Lowest level of a nonomino with attractive walls

· A · ·
B C D E
F G H I

In the union of these 9 unit squares, a particle has the energy ∫|∇ψ|² + ∮αψ², so that ∂ψ/∂n + αψ = 0 on the boundary. Here α = −0.5 on every wall. Bound the lowest eigenvalue λ, in the continuum. Where is the coarse lower bound's slack?

Bounds are rounded outwards (lower ones down, upper ones up). Gaps come from the printed bounds.

A constant ψ gives λ ≤ (−0.5×14)/9 = −7/9. Along a straight run of squares, the energy per unit probability is at least the lowest level of an interval with the same length and end coefficients.

direction | runs | length | α at the ends | level ≥
along x | A | 1 | −0.5, −0.5 | −1.0892
along x | BCDE, FGHI | 4 | −0.5, −0.5 | −0.3599
along y | ACG | 3 | −0.5, −0.5 | −0.4358
along y | BF, DH, EI | 2 | −0.5, −0.5 | −0.5956

No square's two runs are cheaper than A's, so slicing gives λ ≥ −1.525.

From above, try a piecewise bilinear ψ with these corner values:

 · 15 15  ·  ·
10  8  7  6  8
 7  5  4  4  6
 9  6  5  5  8

Summed over A to I, ∫|∇ψ|² = (340 + 78 + 60 + 40 + 48 + 52 + 12 + 6 + 52)/6 = 344/3 and ∫ψ² = (4726 + 2064 + 1326 + 1012 + 1320 + 1666 + 906 + 732 + 1216)/36 = 3742/9. The integral of ψ² is 1052 where α = −0.5. So λ ≤ −1851/1871 ≤ −0.9893.

Hersch's method gives each shared edge its own number p, and adds p∫ψ² over that edge to the energy on one side and −p∫ψ² on the other, which changes nothing in total. Each square then separates into intervals with these Robin coefficients at their ends (α at walls), and λ is at least the lowest square's level. The table gives each interval's two coefficients and its ground state, with rounded constants and coordinates measured within the square, and adds up the exact levels, each rounded down.

square | x ends: ground state | y ends: ground state | level ≥
A | (−0.5, −0.5): cosh(1.04x − 0.52) | (1.05, −0.5): sin(0.145y + 0.14) | −1.0892 + 0.0211 = −1.0681
B | (−0.5, 0.006): cosh(0.769(1−x) + 0.0078) | (0.153, −0.5): cosh(0.691y + 0.23) | −0.5907 − 0.4770 = −1.0677
C | (−0.006, 0.434): cos(0.609x + 0.0098) | (0.186, −1.05): cosh(1.20y + 0.16) | 0.3710 − 1.4387 = −1.0677
D | (−0.434, −0.126): cosh(0.785(1−x) − 0.16) | (0.188, −0.5): cosh(0.672y + 0.29) | −0.6159 − 0.4517 = −1.0676
E | (0.126, −0.5): cosh(0.705x + 0.18) | (0.03, −0.5): cosh(0.756y + 0.040) | −0.4970 − 0.5713 = −1.0683
F | (−0.5, 0.352): cosh(0.583(1−x) + 0.70) | (−0.5, −0.153): cosh(0.853(1−y) − 0.18) | −0.3405 − 0.7278 = −1.0683
G | (−0.352, 0.104): cosh(0.557(1−x) + 0.19) | (−0.5, −0.186): cosh(0.871(1−y) − 0.22) | −0.3097 − 0.7582 = −1.0679
H | (−0.104, −0.194): cosh(0.555x − 0.19) | (−0.5, −0.188): cosh(0.872(1−y) − 0.22) | −0.3078 − 0.7601 = −1.0679
I | (0.194, −0.5): cosh(0.669x + 0.30) | (−0.5, −0.03): cosh(0.788(1−y) − 0.038) | −0.4474 − 0.6204 = −1.0678

Hence λ ≥ −1.0683, set by E and F. Subdividing tightens this. Each row below uses the optimal p on its grid for the lower bound, and Rayleigh–Ritz with piecewise biquadratic functions for the upper one. Graded parts grow as 1:3:5:… from both ends.

parts per side | numbers p | functions | lower | upper | gap/(−upper) | time
1 | 11 | 51 | −1.0680 | −1.0568 | 1.1% | 9 ms
2 equal | 58 | 173 | −1.0647 | −1.0583 | 0.60% | 20 ms
4 graded | 260 | 633 | −1.0610 | −1.0593 | 0.16% | 40 ms
8 graded | 1096 | 2417 | −1.05997 | −1.05952 | 0.042% | 0.1 s
16 graded | 4496 | 9441 | −1.05968 | −1.05955 | 0.012% | 0.5 s

With undivided squares, the best p makes all 9 levels equal, and their Lagrange multipliers act as probabilities. On the best trial state the 9 inequalities have a total slack of −1.05955 − (−1.0680) ≈ 0.0085. The shares, uncertified, are:

square | multiplier | trial probability | slack
A | 44.2% | 40.6% | 25.2%
B | 12.0% | 12.4% | 15.7%
F | 9.6% | 9.9% | 1.2%
C | 8.6% | 8.5% | 34.3%
E | 6.2% | 7.1% | 0.3%
I | 5.9% | 6.6% | 0.2%
D | 5.0% | 5.6% | 21.6%
G | 4.7% | 5.1% | 0.7%
H | 3.8% | 4.2% | 0.8%